Bounds on the charge gap of an acyclic C₁₂H₁₄ non-Kekulé diradical in the Hubbard model

The molecule is C₁₂H₁₄, with the SMILES [CH2]C(=C)C=CC(=C)C([CH2])=CC=C. Its 12 carbons, numbered in that order, have one π orbital each, and the 11 bonds are 1–2–3, 4–5–6–7, 8–9, 10–11–12, 2–4, 6–8 and 8–10. The Hamiltonian is H = −t Σ hᵢⱼ + U Σ nᵢ↑nᵢ↓, where hᵢⱼ = Σσ (c†ᵢσ cⱼσ + h.c.) hops along a bond. Here t = 1 and U = 2, so energies are in units of t.

E(N) is the lowest energy of this finite lattice model with N π electrons and any spin. We bound Δ = E(13) + E(11) − 2E(12), the model's ionization energy less its electron affinity.

Bounds are rounded outwards (lower ones down, upper ones up). Differences and percentages come from the printed numbers.

The Hückel levels are ±2.1474, ±1.8199, ±1.4142, ±0.9186, ±0.4825 and 0 (twice), so 12 free electrons leave an open shell, with two in the two orbitals at 0. The graph is bipartite, so particle–hole symmetry gives E(13) = E(11) + 2.

energy | N = 11 | N = 12 | N = 13 | second difference
free electrons | −13.5652 | −13.5652 | −13.5652 | 0.0000
least interaction energy | 0 | 0 | 2 | 2
best determinant found (upper bounds) | −8.866 | −8.305 | −6.866 | 0.878
Lanczos vector (upper bounds) | −9.610 | −8.986 | −7.610 | 0.752

The Lanczos vectors have spins 1/2, 1 and 1/2. To prove Δ > 0, lower bounds on E(11) and E(13) must add up to more than 2×(−8.986) = −17.972. For each N we minimize ⟨H⟩ over moments for which ⟨A†B⟩ is a positive semidefinite matrix and ⟨A†(Σnᵢ − N)⟩ = 0, averaging over the symmetry (1↔3), and verify the dual solution in interval arithmetic. For N = 11 and 13 every multiplet has a member with total Sᶻ = ½, so that is fixed too. Rung 0 draws A and B from 1, cᵢσ, nᵢ, nᵢ↑nᵢ↓, cᵢ↑cᵢ↓ and the spins Sᵢ, and each later rung adds a family, all together with adjoints, spin-rotated images and i ↔ j.

rung | added | most moments | seconds | E(11) ≥ | E(12) ≥ | E(13) ≥ | Δ ≥ | Δ ≤
0 | – | 758 | 1.5 | −13.566 | −13.566 | −11.566 | −7.160 | 9.912
1 | nᵢ↓cᵢ↑ on the 12 atoms | 1092 | 1.8 | −10.353 | −9.666 | −8.353 | −0.734 | 2.112
2 | Sᶻᵢcⱼ↑ + S⁻ᵢcⱼ↓ on the 11 bonds | 2198 | 13 | −9.970 | −9.257 | −7.970 | 0.032 | 1.294
3 | Sᶻᵢcₖ↑ + S⁻ᵢcₖ↓ on the 13 pairs i, k two bonds apart | 4358 | 68 | −9.814 | −9.112 | −7.814 | 0.344 | 1.004

Rung 2 is the first to prove Δ > 0. By the last, 12 electrons are favoured over both 11 and 13 for every chemical potential between −8.986 + 9.814 = 0.828 and −7.814 + 8.986 = 1.172. The last brackets on the three energies are 0.204, 0.126 and 0.204 wide, which makes that on Δ 0.660 wide, or 88% of the trial states' |Δ|.

Rung 2 gives these bounds when it is told less about the sector.

rung 2 with | E(11) ≥ | E(12) ≥ | E(13) ≥ | Δ ≥ | Δ ≤
no condition on Sᶻ | −10.001 | −9.257 | −8.001 | −0.030 | 1.294
only ⟨Σnᵢ⟩ = N | −10.001 | −9.257 | −8.001 | −0.030 | 1.294

These are some of the last rung's uncertified moments, with the symmetry-averaged trial states' in brackets.

moment | N = 11 | N = 12 | N = 13
⟨n₁⟩ | 0.911 (0.999) | 1.000 (1.000) | 1.089 (1.001)
⟨n₂⟩ | 0.936 (0.999) | 1.000 (1.000) | 1.064 (1.001)
⟨n₄⟩ | 0.950 (0.995) | 1.000 (1.000) | 1.050 (1.005)
⟨n₅⟩ | 0.942 (0.997) | 1.000 (1.000) | 1.058 (1.003)
⟨n₆⟩ | 0.956 (0.990) | 1.000 (1.000) | 1.044 (1.010)
⟨n₇⟩ | 0.920 (0.967) | 1.000 (1.000) | 1.080 (1.033)
⟨n₈⟩ | 0.922 (0.898) | 1.000 (1.000) | 1.078 (1.102)
Σ⟨nᵢ↑nᵢ↓⟩ | 1.367 (1.531) | 1.744 (1.805) | 2.366 (2.531)

For other values of U rung 2 gives:

U | E(11) | E(12) | E(13) | Δ ≥ | trial Δ | Δ ≤
1 | [−11.492, −11.354] | [−11.153, −11.027] | [−10.492, −10.354] | 0.070 | 0.346 | 0.598
4 | [−7.976, −7.251] | [−6.655, −6.182] | [−3.976, −3.251] | 0.412 | 1.862 | 2.808
8 | [−6.011, −5.058] | [−4.029, −3.550] | [1.989, 2.942] | 3.078 | 4.984 | 5.942
16 | [−4.607, −3.666] | [−2.156, −1.851] | [11.393, 12.334] | 10.488 | 12.370 | 12.980